Nucleation of superconductivity at a surface in a reversing magnetic field

The linearized Ginzburg–Landau operator H = −∂²/∂x² + (−i∂/∂y − A(x))² + V(x) acts in the continuum half-plane, with ∂ψ/∂x = ½ψ at x = 0. The field B = A′ is −0.5 for 0 < x < 0.5 and 1 for x > 0.5, and A(0) = 0. V is −0.5 for 0 < x < 0.5, and otherwise 0. Enclose E, the bottom of the spectrum.

Bounds are rounded outwards (lower ones down, upper ones up), and the least values of G and the parabolas' minima are rounded down. Gaps come from the printed numbers.

Here A = −½x and x − 0.75 in turn. For ψ = e^(iky)f(x), the potential for f is (A − k)² + V, with lowest level E(k).

From above, take f = 6 + x − x² on 0 < x < 3, and 0 elsewhere.
x | ∫f² | ∫f′² | ∫Af² | ∫A²f²
0 to 0.5 | 1141/60 | 1/6 | −9251/3840 | 21701/53760
0.5 to 3 | 625/12 | 125/6 | 10625/384 | 158125/5376
The best k is ⟨A⟩ ≈ 0.3553, with energy 0.2954 + 0.4194 − 0.1262 + 0.1194 (the last from V and the boundary), so E ≤ 0.708.

At k = 0.3, for any continuous F, expanding ∫(f′ + Ff)² ≥ 0 bounds E(k) by the least of G = F′ − F² + (A − 0.3)² + V.
x | F | G | least
0 to 0.25 | −0.5 + 1.2x | 0.54 + 1.5x − 1.19x² | 0.540
0.25 to 0.5 | −0.42 + 0.88x | 0.2936 + 1.0392x − 0.5244x² | 0.520
0.5 to 0.75 | −0.2 + 0.44x | 1.5025 − 1.924x + 0.8064x² | 0.513
0.75 to 1 | −0.32 + 0.6x | 1.6001 − 1.716x + 0.64x² | 0.524
1 to 1.25 | −0.4 + 0.68x | 1.6225 − 1.556x + 0.5376x² | 0.517
1.25 to 1.5 | −0.45 + 0.72x | 1.62 − 1.452x + 0.4816x² | 0.525
1.5 to 1.75 | −0.45 + 0.72x | 1.62 − 1.452x + 0.4816x² | 0.525
1.75 to 2 | −0.38 + 0.68x | 1.6381 − 1.5832x + 0.5376x² | 0.513
above 2 | −0.82 + 0.9x | 1.3301 − 0.624x + 0.19x² | 0.842
The boundary term has the right sign, as F(0) = −0.5 ≥ −0.5, so E(0.3) ≥ 0.513, against an uncertified estimate of 0.617.

Outside −2.75 ≤ k ≤ 2.5, |A − k| ≥ 2.5 for 0 ≤ x ≤ 0.5. Any zero of A − k then has 2.5 magnetic lengths of uniform field on each side. Cut out with Neumann ends, that oscillator starts above 0.98|B|, and the potential is higher everywhere else, so E(k) ≥ 0.98. In between, E(k) − k² is a minimum of functions linear in k, so it's concave and lies above its chords. Fine step potentials bound E(k) at each node:
k | E(k) ≥ | parabola below E back to the last node (rounded) | its minimum
−2.75 | 8.372 | – | –
0.1 | 0.632 | k² − 0.0658k + 0.6286 | 0.627 at 0.03
0.26 | 0.616 | k² − 0.4600k + 0.6680 | 0.615 at 0.23
0.4 | 0.628 | k² − 0.5743k + 0.6977 | 0.615 at 0.29
0.5 | 0.649 | k² − 0.6900k + 0.7440 | 0.628 at 0.4
1 | 0.836 | k² − 1.1260k + 0.9620 | 0.645 at 0.56
1.7 | 0.985 | k² − 2.4871k + 2.3231 | 0.776 at 1.24
2.5 | 0.999 | k² − 4.1825k + 5.2053 | 0.831 at 2.09
The weakest stretch, 0.1 to 0.26, gives E ≥ 0.615.

Finite elements at k = 0.256 give E ≤ 0.616298. Adding nodes where the bound is weakest, with each E(k) bounded to five places:
nodes | weakest k | lower | gap/max abs(B) | seconds
2 | 0.58 | −2.7 | 3.3 | 0.4
4 | 1.70 | 0.35 | 0.27 | 0.7
7 | 0.53 | 0.6123 | 0.0040 | 1
11 | 0.26 | 0.616244 | 5.4e-5 | 2
With 11 nodes, the parabolas stay above the unrounded upper bound outside [0.23, 0.29], so any minimizing k lies there.

At k = 0.256, ⟨x⟩ ≈ 0.90, ⟨(A − k)²⟩ ≈ 0.235 and E″ ≈ 1.2, and the regions hold 0.3010 and 0.6990 of the state (uncertified). The band dips at least 0.383 below the bulk Landau level 1.